⁹¹Rh in the p1/2–g9/2 shell model with pairing and quadrupole forces

⁹¹Rh is modelled as seven protons and eight neutrons outside an inert ⁷⁶Sr core, in the finite basis of the orbits 1p1/2 and 0g9/2 at ε = 0 and 0.9 MeV. They interact only through isovector pairing of time-reversed states, with G = 0.15 MeV (so that a J = 0 pair in one orbit gains (j + ½)G), and the force −0.025 MeV·(r₁r₂/b²)² P₂(cos θ₁₂) between distinct nucleons, for oscillator orbitals of length b. Bound the ground-state energy E, the lowest of 23,436 levels.

After allowing for any numerical error, bounds are rounded outwards (lower ones down, upper ones up). Gaps come from the printed numbers.

Diagonal elements of the interaction V, in MeV:
p1/2–p1/2, J = 0, 1: −0.15, 0
p1/2–g9/2, J = 4, 5: 0, 0 (T = 0) and 0, 0 (T = 1)
g9/2–g9/2, J = 0…9: −0.93, −0.16, −0.12, −0.06, −0.003, 0.05, 0.09, 0.09, 0.03, −0.10
Between J = 0 pairs in p1/2, g9/2, V ≈ [−0.15, −0.34; −0.34, −0.93].

Average over all determinants of protons (p1/2)² (g9/2)⁵, neutrons (p1/2)² (g9/2)⁶. Pair counts times means of the unrounded V, isospin 0 then 1, are 3·0 + 3·(−0.1500) for p1/2–p1/2 and 16.5·(−0.0167) + 38.5·0.0037 for g9/2–g9/2, with a mean of 0 for the other 44 pairs. With Σε = 9.9, this centroid gives E ≤ 9.32.

H is the sum over 105 pairs of V + (ε₁ + ε₂)/14, whose lowest eigenvalues, with their (J, T), are at least −0.947 (0⁺, 1), −0.033 (1⁺, 0), −0.009 (0⁺, 1), −0.001 (1⁺, 0) and 0.009 (2⁺, 1). So E ≥ 105·(−0.947) ≥ −99.44. By Sasaki's bound one pair state holds at most (15 − 1)/2 = 7 pairs, so filling the multiplets gives E ≥ 21·(−0.947) + 21·(−0.033) + 21·(−0.009) + 21·(−0.001) + 21·0.009 ≥ −20.61.

Minimizing ⟨H⟩ over two-body density matrices that obey necessary conditions gives a lower bound. Coupled to good angular momentum, the matrix has 18 entries, with ⟨T²⟩ ≥ 3/4. D, Q and G require ⟨O†O⟩ ≥ 0 for O = aa, a†a† and a†a, and T1 and T2 require ⟨O†O + OO†⟩ ≥ 0 for a†a†a† and a†a†a, in blocks labelled by the rank, parity and isospin of O. Where a row's optimum clearly violates a block not yet imposed, one is named.
conditions | blocks, largest size | E ≥ | gap | violated eigenvalue | time
D | 14, 2 | −99.34 | 3713% | G(1⁺, 0): −8.3 | 10 ms
DQ | 28, 2 | −27.71 | 1199% | G(1⁺, 0): −2.9 | 20 ms
DG | 38, 2 | 4.41 | 72% | Q(6⁺, 1): −0.044 | 20 ms
DQG | 52, 2 | 4.65 | 64% | T2(5/2⁺, 1/2): −0.30 | 40 ms
+T1 | 93, 5 | 5.15 | 46% | T2(5/2⁺, 1/2): −0.12 | 90 ms
+T2 | 140, 16 | 5.81 | 23% | – | 0.2 s
From above, Hartree–Fock (0.1 s) gives 7.75 and diagonalization in the better parity sector (11,700 states, 1 s) gives 6.47. So 5.81 ≤ E ≤ 6.47 MeV, with the lower bound from the +T2 row, whose own certificate isn't printed. Gaps to that upper bound are shares of 2.85 MeV, the trial state's gain below the centroid.

In the trial state, the DQG certificate's squares make up its gap of 1.82 MeV (Q 51%, G 49%). Of its 24 G blocks, these matter most. Listed, from unrounded values, are the lowest eigenvalue at the DQ optimum, the MeV lost if the block is dropped, its squares' value in the trial state, and the main transitions in its leading square.
block | eigenvalue | loss | value | transitions
(7⁺, 0) | −2.90 | 0.69 | 0.19 | 100% g9/2→g9/2
(3⁺, 0) | −2.90 | 0.54 | 0.16 | 100% g9/2→g9/2
(5⁺, 0) | −2.90 | 0.36 | 0.08 | 100% g9/2→g9/2
(1⁺, 0) | −2.90 | 0.30 | 0.07 | 100% p1/2→p1/2
(1⁺, 1) | −0.69 | 0.14 | 0.23 | 100% g9/2→g9/2
(9⁺, 0) | −2.90 | 0.12 | 0.12 | 100% g9/2→g9/2
(5⁻, 0) | −1.87 | 0.095 | 0.01 | 95% g9/2→p1/2, 5% p1/2→g9/2
(4⁻, 0) | −1.87 | 0.094 | 0.01 | 95% g9/2→p1/2, 5% p1/2→g9/2

The orbits' occupations (uncertified), and the number of pairs in the fullest J = 0 isotriplet, with I the total spin:
optimum | p1/2 | g9/2 | pairs | ⟨I²⟩
DQ | 3.30 | 11.70 | 36.63 | −1441.1
DQG | 3.92 | 11.08 | 4.18 | 0.0
+T1 | 3.88 | 11.12 | 4.23 | 0.0
+T2 | 3.88 | 11.12 | 4.01 | 1.6
Hartree–Fock | 4.00 | 11.00 | 3.00 | 39.7
diagonalization | 3.91 | 11.09 | 3.56 | 24.8

With ⟨H⟩ ≤ 6.47 added, the last rung proves that the lowest state has, on average, 2.96 to 4.00 nucleons in p1/2 and 10.99 to 12.04 in g9/2.